Casimir bounds for Ni₁₃ as a ring of 13 with third-neighbour bonds

All 13 sites are Ni²⁺ (s = 1). H = Σ J Sᵢ·Sⱼ over 26 bonds (model values, cm⁻¹):
J = 4 on 1–4, 1–11, 2–5, 2–12, 3–6, 3–13, 4–7, 5–8, 6–9, 7–10, 8–11, 9–12, 10–13
J = −4 on 1–2, 1–13, 2–3, 3–4, 4–5, 5–6, 6–7, 7–8, 8–9, 9–10, 10–11, 11–12, 12–13
Bound E₀, the lowest of its 1,594,323 energies, by splitting H into solvable pieces.

Bounds are rounded outwards (lower ones down, upper ones up). Gaps, the slack and its shares come from the printed numbers.

If H is a sum of pieces, E₀ is at least the sum of their lowest eigenvalues. S(A) sums the spins on the sites A, so S(A)² = Σ s(s+1) + 2Σ Sᵢ·Sⱼ. Two such spins of sizes a and b, coupled to c (written a ⊗ b → c), have S(A)·S(B) = [c(c+1) − a(a+1) − b(b+1)]/2. Images are under the 26 symmetries generated by (2 13)(3 12)(4 11)(5 10)(6 9)(7 8) and (1 2 3 4 5 6 7 8 9 10 11 12 13).

Minimizing each bond, E₀ ≥ −13×4×1×1 − 13×4×1×(1 + 1) = −156. That would need S₁·S(4,11) = −2×2 = −4, below its minimum −3.

A star is a site with some of its neighbours. A linear program shares the couplings among stars:
  2 S₁·S(4,11) ≥ −2×1×(2 + 1) = −6 [13 images]
  −4 S₁·S₂ ≥ −4×1×1 = −4 [13 images]
Pairs in several pieces get their full J: 2×2 = 4 on 1–4 (and pairs equivalent by symmetry). So E₀ ≥ −13×6 − 13×4 = −130. Bicliques such as S(1,3)·S(2,4,13) gain nothing.

S(A)², S(B)² and S(A)·S(B) commute, so mixed pieces are solvable too, bonded or not:
  −0.26 S₁·S(2,6,8,9,12) + 0.065 S(2,6,8,9,12)² is least at 1 ⊗ 2 → 3: −0.26×2 + 0.065×6 = −0.13 [26 images]
  −0.32 S(1,7)·S(2,5,8,13) + 0.02 S(1,7)² + 0.16 S(2,5,8,13)² is least at 2 ⊗ 2 → 4: −0.32×4 + 0.02×6 + 0.16×6 = −0.2 [26 images]
  −0.1 S(1,7)·S(2,6,9,12) + 0.1 S(2,6,9,12)² is least at 2 ⊗ 1 → 3: −0.1×2 + 0.1×2 = 0 [13 images]
  −0.35 S₁·S(2,5,8,13) + 0.09 S(2,5,8,13)² is least at 1 ⊗ 1 → 2: −0.35×1 + 0.09×2 = −0.17 [26 images]
  0.31 S₁·S(4,5,10,11) + 0.04 S(4,5,10,11)² is least at 1 ⊗ 3 → 2: 0.31×(−4) + 0.04×12 = −0.76 [13 images]
  −0.19 S₁·S(2,13) + 0.05 S(2,13)² is least at 1 ⊗ 1 → 2: −0.19×1 + 0.05×2 = −0.09 [13 images]
Pairs in several pieces get their full J: 2×0.13 + 2×0.08 − 2×0.1 − 2×0.19 − 2×0.26 − 6×0.32 − 4×0.35 = −4 on 1–2; 2×0.32 + 2×0.18 + 2×0.13 + 0.1 − 2×0.1 − 2×0.26 − 2×0.32 = 0 on 1–3; 4×0.32 + 2×0.31 + 3×0.2 + 4×0.18 + 6×0.13 = 4 on 1–4; 2×0.31 + 0.2 + 4×0.13 − 2×0.32 − 2×0.35 = 0 on 1–5; 4×0.32 + 4×0.18 + 0.08 − 4×0.1 − 4×0.26 − 2×0.32 = 0 on 1–6; 2×0.32 + 2×0.2 + 2×0.18 + 6×0.13 + 3×0.08 + 2×0.04 − 2×0.26 − 4×0.32 − 2×0.35 = 0 on 1–7 (and pairs equivalent by symmetry). Subtract the squares' s(s+1) terms, 44.07×2 = 88.14. So E₀ ≥ −26×0.13 − 26×0.2 − 26×0.17 − 13×0.76 − 13×0.09 − 88.14 = −112.19.

Any state's mean energy bounds E₀ from above. A collinear state with 2, 3, 4, 8, 9, 10 down frustrates 1–2, 1–11, 4–5, 7–8, 10–11 and gives −21×4 + 5×4 = −64. In a coupled state Sᵢ acts as gᵢS(A) (projection theorem), with g = 1 at first. Joining A to B adds the energy K times the product S(A)·S(B), where K = Σ J gᵢgⱼ over the bonds between them:
  Align S(1,8) to 2: g = 1/2.
  Align S(2,9) to 2: g = 1/2.
  Align S(3,10) to 2: g = 1/2.
  Align S(4,5,11) to 3: g = 1/3, inner bonds −4×1 = −4.
  Align S(6,7,13) to 3: g = 1/3, inner bonds −4×1 = −4.
  S(2,9) with S₁₂, 2 ⊗ 1 → 1: product (2 − 6 − 2)/2 = −3, K = 2×4×(1/2) = 4, energy −12; g scales by (6 − 3)/2 = 3/2 and −1/2.
  S(3,10) with S(6,7,13), 2 ⊗ 3 → 1: product (2 − 6 − 12)/2 = −8, K = 4×4×(1/3)×(1/2) = 8/3, energy −64/3; g scales by (6 − 8)/2 = −1 and 2.
  S(2,9,12) with S(3,6,7,10,13), 1 ⊗ 1 → 1: product (2 − 2 − 2)/2 = −1, K = −2×4×(−1/2)×(3/4) + 4×(2/3)×(3/4) − 4×(−1/2)×(2/3) = 19/3, energy −19/3; g scales by 1/2 and 1/2.
  S(2,3,6,7,9,10,12,13) with S(4,5,11), 1 ⊗ 3 → 2: product (6 − 2 − 12)/2 = −4, K = 4×(1/3)×(3/8) − 3×4×(−1/4)×(1/3) − 4×(1/3)×(1/3) + 4×(1/3)×(1/3) = 1.5, energy −6; g scales by (2 − 4)/6 = −1/3 and 4/3.
  S(1,8) with S(2…7,9…13), 2 ⊗ 2 → 0: product (0 − 6 − 6)/2 = −6, K = −2×4×(−1/8)×(1/2) + 4×4×(4/9)×(1/2) − 2×4×(−1/9)×(1/2) = 4.5, energy −27.
So E₀ ≤ −2×4 − 12 − 64/3 − 19/3 − 6 − 27 = −242/3, with S = 0.

method | certified E₀ | relative gap to −97.429
26 bonds | ≥ −156.000 | 60%
+ 143 stars | ≥ −130.000 | 33%
+ 39 bicliques | ≥ −130.000 | 33%
117 pieces as above | ≥ −112.190 | 15%
best mixed pieces found on pairs, ≤ 6 connected sites, stars or bicliques (<0.1 s) | ≥ −111.835 | 15%
SDP, ⟨O†O⟩ ≥ 0 for O linear in the spins (6 moments, <0.1 s) | ≥ −160.057 | 64%
SDP, O quadratic (153 moments, 0.2 s) | ≥ −100.115 | 2.8%
collinear | ≤ −64.000 | 34%
coupled | ≤ −80.666 | 17%
matrix-product state (80 multiplets kept, S = 0, 2 s) | ≤ −97.429 | 0

Uncertified ⟨Sᵢ·Sⱼ⟩, averaged over images, in the matrix-product state (coupled state in brackets): 0.536 (0.389) on 1–2, −1.338 (−1.162) on 1–4. The last split's slack, −97.429 + 112.19 = 14.761, divides among its pieces by how far their means in that state (from unrounded correlations) exceed their minima:
piece | mean | minimum | share with images
−0.32 S(1,7)·S(2,5,8,13) + 0.02 S(1,7)² + 0.16 S(2,5,8,13)² | 0.033 | −0.2 | 41%
−0.35 S₁·S(2,5,8,13) + 0.09 S(2,5,8,13)² | −0.04 | −0.17 | 23%
−0.26 S₁·S(2,6,8,9,12) + 0.065 S(2,6,8,9,12)² | −0.038 | −0.13 | 16%
−0.1 S(1,7)·S(2,6,9,12) + 0.1 S(2,6,9,12)² | 0.106 | 0 | 9%
0.31 S₁·S(4,5,10,11) + 0.04 S(4,5,10,11)² | −0.689 | −0.76 | 6%
−0.19 S₁·S(2,13) + 0.05 S(2,13)² | −0.041 | −0.09 | 4%
Rounding makes the shares total 99%.